A spin glass with local fields on the square-kagome lattice, repeating every 24 sites

The infinite square-kagome lattice has sites (−1,−1), (1,−1), (−1,1), (1,1) of type A and (3,0), (0,3) of type B, repeated with periods (6,0) and (0,6), with metric R² = x² + y². Spins σ = ±1 have H = −Σ J σσ′ − Σ η σ, with bonds on the pairs at R² = 4 and those at 5. The couplings have periods (12,0) and (0,12). A cell's sites are a (−1,−1), b (1,−1), c (5,−1), d (7,−1), e (3,0), f (9,0), g (−1,1), h (1,1), i (5,1), j (7,1), k (0,3), l (6,3), m (−1,5), n (1,5), o (5,5), p (7,5), q (3,6), r (9,6), s (−1,7), t (1,7), u (5,7), v (7,7), w (0,9), x (6,9). Two letters name a bond, which may cross into the next cell. Unless listed, J = 1 and η = 0.

Sample 1: J = −1 on fj, mn, mr, nq, pv, qt, uv; η = 1 on v; η = −2 on b, h, i, l; η = 2 on m, s.
Sample 2: J = −1 on cx, qt, tw; η = −1 on j, u, x; η = 1 on c, e, h, o, q, s.
Sample 3: J = −1 on bw, cx; η = −1 on k, s; η = 1 on b; η = −2 on q.
Sample 4: J = −1 on ag; η = −1 on e, r, t; η = 1 on m, s; η = −2 on b, g, i, o, w; η = 2 on c, d, h, k.

Bound each sample's ground-state energy per cell, E₀, over all configurations of the infinite lattice.

Per cell, E = −S + 2W, where S is the sum of the strengths |J| and |η|, and W is that sum over the broken (positive) terms. A loop with a negative product of J, or a path [a…b] with a negative product of J and its two end fields, must break one of these terms. If such loops and paths are weighted so that those through each term add to at most its strength, their total weight is at most W. Those tried here repeat no letter, paths have at most 6 terms, and loops must close in the infinite lattice.

Sample 1 has S = 61. Its shortest candidates have 3 terms (dfj, kmn, mrs, prv, uvx), and the best weights give W ≥ 5. Breaking df, km, mr, pr, uv in every cell would pay for these, but gives mnts no break. Allowing up to 4, 5, 6, 7, 8 terms (10, 28, 77, 84, 88 candidates) gives 7, 7, 8, 8, 9.
The certificate puts weight 1 on dfj, mrs, prv, [baws], [hgkm], [hknts], [icdxv], [loqnm], becxuqtw. So E₀ ≥ −61 + 2·9 = −43.
Setting σ = +1 only on m, r, s, v breaks fj, km, mr, nq, pr, qt, st, sw, vx, so W = 9 and E₀ = −43. The shortest loops and paths proved 56% of W. A ground state can break terms with spare strength only at zero density, and here these are af, ag, bh, eh, ei, fg, ij, il, jl, lp, op, ou, uv, b, i, l.

Sample 2 has S = 57. Its shortest candidates have 3 terms ([ou], [qu], cdx, nqt, stw), and the best weights give W ≥ 4. Breaking cd, nq, st, u in every cell (a single letter is a field) would pay for these, but gives [cij] no break. Allowing up to 4 terms (15 candidates) gives 6.
The certificate puts weight 1 on cdx, nqt, stw, [qu], [cij], [oux]. So E₀ ≥ −57 + 2·6 = −45.
Setting σ = +1 on the whole cell breaks cx, qt, tw, j, u, x, so W = 6 and E₀ = −45. The shortest loops and paths proved 67% of W.

Sample 3 has S = 53. Its shortest candidates have 3 terms (abw, cdx), and the best weights give W ≥ 2. Breaking ab, cd in every cell would pay for these, but gives [bhk] no break. Allowing up to 4 terms (3 candidates) gives 3.
The certificate puts weight 1 on abw, cdx, [bhk]. So E₀ ≥ −53 + 2·3 = −47.
Setting σ = −1 on the whole cell breaks bw, cx, b, so W = 3 and E₀ = −47. The shortest loops and paths proved 67% of W.

Sample 4 has S = 71. Its shortest candidates have 3 terms ([bh], [ce], [ci], [eh], [gh], [gk], [mr], [rs], [st], [sw], afg), and the best weights give W ≥ 8. Breaking af, bh, ci, gh, gk, mr, e, s in every cell would pay for these, but gives [bag] no break. Allowing up to 4 terms (40 candidates) gives 11.
The certificate puts weight 1 on [ci], [ce], abhg, [beh], [dji], [dfg], [gkh], [knt], [kmr], [msw], [stw]. So E₀ ≥ −71 + 2·11 = −49.
Setting σ = −1 on the whole cell breaks ag, c, d, h, k, m, s, so W = 11 and E₀ = −49. The shortest loops and paths proved 73% of W.

All this took 0.2 s, with the cell's loops and paths already listed.